Order of two Bloch levels at k = (0, 0, 1) in a body-centred orthorhombic lattice with space group Imma

A particle in the infinite continuum has H = −∇² + V, with

V = −0.8 C₁ + 0.8 C₂ + 0.3 C₃
C₁ = cos x cos z
C₂ = sin y sin z
C₃ = cos 2z

The coordinates are the phases bᵢ·r of the conventional cell's reciprocal basis, so ∇² = ∂x² + 1.5∂y² + 0.5∂z², with energies in units of ħ²b₁²/2m. Reciprocal vectors G = (h, j, l) have integer entries with h + j + l even, and |G|² = h² + 1.5j² + 0.5l².

At Bloch vector k = (0, 0, 1), sector A is even under (x, y, z) → (−x, y, z) and (x, −y + π, z), and odd under (x, y + π, −z). Sector B is even under (−x, y, z), (−x, −y + π, z) and (x, y + π, −z). Bound their lowest levels, E_A and E_B, and Δ = E_B − E_A.

Bounds are rounded outwards (lower ones down, upper ones up). Percentages, and bounds on Δ for this V, come from the printed numbers.

Term by term V ≥ −(0.8×1 + 0.8×1 + 0.3×1) = −1.9, and subdividing the cell proves V ≥ v = −1.26.

Sector A has symmetrized waves of kinetic energy 0.5, 1.5, 3, …, of which seven are needed.

function | kinetic energy t | mean square
f₁ = sin z | 0.5 | 1/2
f₂ = sin y | 1.5 | 1/2
f₃ = cos x sin y cos z | 3 | 1/8
f₄ = cos x sin 2z | 3 | 1/4
f₅ = sin y cos 2z | 3.5 | 1/4
f₆ = sin 3z | 4.5 | 1/2
f₇ = cos 2y sin z | 6.5 | 1/4

C₁f₁ = (1/2) f₄
C₂f₁ = (1/2) f₂ − (1/2) f₅
C₃f₁ = −(1/2) f₁ + (1/2) f₆
Vf₁ = −0.15 f₁ + 0.4 f₂ − 0.4 f₄ − 0.4 f₅ + 0.15 f₆
C₁f₂ = f₃
C₂f₂ = (1/2) f₁ − (1/2) f₇
C₃f₂ = f₅
Vf₂ = 0.4 f₁ − 0.8 f₃ + 0.3 f₅ − 0.4 f₇

So f₁ has energy θ = 0.5 − 0.15 = 0.35, and squared couplings (after normalization) w₂ = 0.4² = 0.16, w₄ = 0.4²/2 = 0.08, w₅ = 0.4²/2 = 0.08 and w₆ = 0.15² = 0.0225. Orthogonal to f₁ and f₂, H ≥ t + v ≥ 3 − 1.26 = 1.74. So E = 0.11 is a lower bound if the Schur complement of H − E on f₁ and f₂ is nonnegative. Each other function lowers that by at most the product of its couplings over t + v − E, which leaves 1/2 × [[a, b], [b, c]], with
a = 0.24 − 0.08/1.63 − 0.08/2.13 − 0.0225/3.13 ≥ 0.1461
c = 1.39 − 0.16/1.63 − 0.045/2.13 − 0.08/5.13 ≥ 1.2551
|b| = |0.4 + 0.06/2.13| ≤ 0.4282
As a > 0 and ac ≥ b², E_A ≥ 0.11. From above, f₁ + u f₂ has energy (0.35 + 0.8 u + 1.5 u²)/(1 + u²), and u = −0.31 gives E_A ≤ 0.225.

Sector B starts at t = 0.5, 1, 3, …, of which seven are needed.

function | t | mean square
g₁ = cos z | 0.5 | 1/2
g₂ = cos x | 1 | 1/2
g₃ = cos x sin y sin z | 3 | 1/8
g₄ = cos x cos 2z | 3 | 1/4
g₅ = sin y sin 2z | 3.5 | 1/4
g₆ = cos 2x cos z | 4.5 | 1/4
g₇ = cos 3z | 4.5 | 1/2

C₁g₁ = (1/2) g₂ + (1/2) g₄
C₂g₁ = (1/2) g₅
C₃g₁ = (1/2) g₁ + (1/2) g₇
Vg₁ = 0.15 g₁ − 0.4 g₂ − 0.4 g₄ + 0.4 g₅ + 0.15 g₇
C₁g₂ = (1/2) g₁ + (1/2) g₆
C₂g₂ = g₃
C₃g₂ = g₄
Vg₂ = −0.4 g₁ + 0.8 g₃ + 0.3 g₄ − 0.4 g₆

Here θ = 0.5 + 0.15 = 0.65, and w₂ = 0.4² = 0.16, w₄ = 0.4²/2 = 0.08, w₅ = 0.4²/2 = 0.08 and w₇ = 0.15² = 0.0225. Keeping g₁ and g₂, with E = 0.3 below 3 − 1.26:
a = 0.35 − 0.08/1.44 − 0.08/1.94 − 0.0225/2.94 ≥ 0.245
c = 0.7 − 0.205/1.44 − 0.08/2.94 ≥ 0.53
|b| = |−0.4 + 0.06/1.44| ≤ 0.359
As a > 0 and ac ≥ b², E_B ≥ 0.3. From above, g₁ + u g₂ has energy (0.65 − 0.8 u + u²)/(1 + u²), and u = 0.65 gives E_B ≤ 0.39.

So far 0.075 ≤ Δ ≤ 0.28, which already puts A lower. Now let P project on a sector's n functions of least kinetic energy, listed above or not. Ritz's upper bound ignores the rest. Schur's lower bound keeps the couplings to them, but lowers V to −1.26 among them. Aronszajn's lowers W = V + 1.26 ≥ 0 to WP(PWP)⁻¹PW, and also bounds the second level, which Temple's inequality needs.

sector | n | Ritz (upper) | Schur | Aronszajn | Temple | (upper − best lower)/splitting | time
A | 1 | 0.35 | −0.15 | −0.06 | −0.75 | 228% | 5 ms
A | 4 | 0.192 | 0.136 | 0.140 | 0.097 | 29% | 4 ms
A | 9 | 0.15405 | 0.15308 | 0.15312 | 0.14966 | 0.52% | 5 ms
A | 20 | 0.1532462 | 0.1532411 | 0.1532412 | 0.1531986 | 0.0028% | 5 ms
A | 44 | 0.15324153 | 0.15324152 | 0.15324152 | 0.15324148 | 5.6×10⁻⁶% | 7 ms
B | 1 | 0.65 | −0.43 | −0.32 | −9.35 | 540% | 5 ms
B | 4 | 0.366 | 0.316 | 0.320 | 0.216 | 26% | 4 ms
B | 10 | 0.33312 | 0.33276 | 0.33277 | 0.32994 | 0.19% | 4 ms
B | 22 | 0.33281803 | 0.33281721 | 0.33281723 | 0.33280339 | 0.00045% | 5 ms

Hence 0.17957570 ≤ Δ ≤ 0.17957651, and A is lower. Among all the levels at this k (uncertified), E_A is band 1 and E_B is band 2.

First-order perturbation theory gives Δ = 0.3. Second order gives 0.35 − 0.16/1 − 0.08/2.5 − 0.08/3 − 0.0225/4 ≈ 0.126 for A, which is provably too low, by about 15% of |Δ|. For B it gives 0.65 − 0.16/0.5 − 0.08/2.5 − 0.08/3 − 0.0225/4 ≈ 0.266, which is provably too low, by about 37% of |Δ|.

With λV in place of V, the two unrounded second-order sums predict Δ ≈ 0.3 λ − 0.16 λ².

λ | predicted | certified Δ
−1 | −0.460 | [−0.355, −0.354]
0.25 | 0.0650 | [0.0645, 0.0646]
0.5 | 0.110 | [0.110, 0.111]
1 | 0.140 | [0.179, 0.180]
2 | −0.0400 | [0.304, 0.305]
4 | −1.36 | [0.456, 0.457]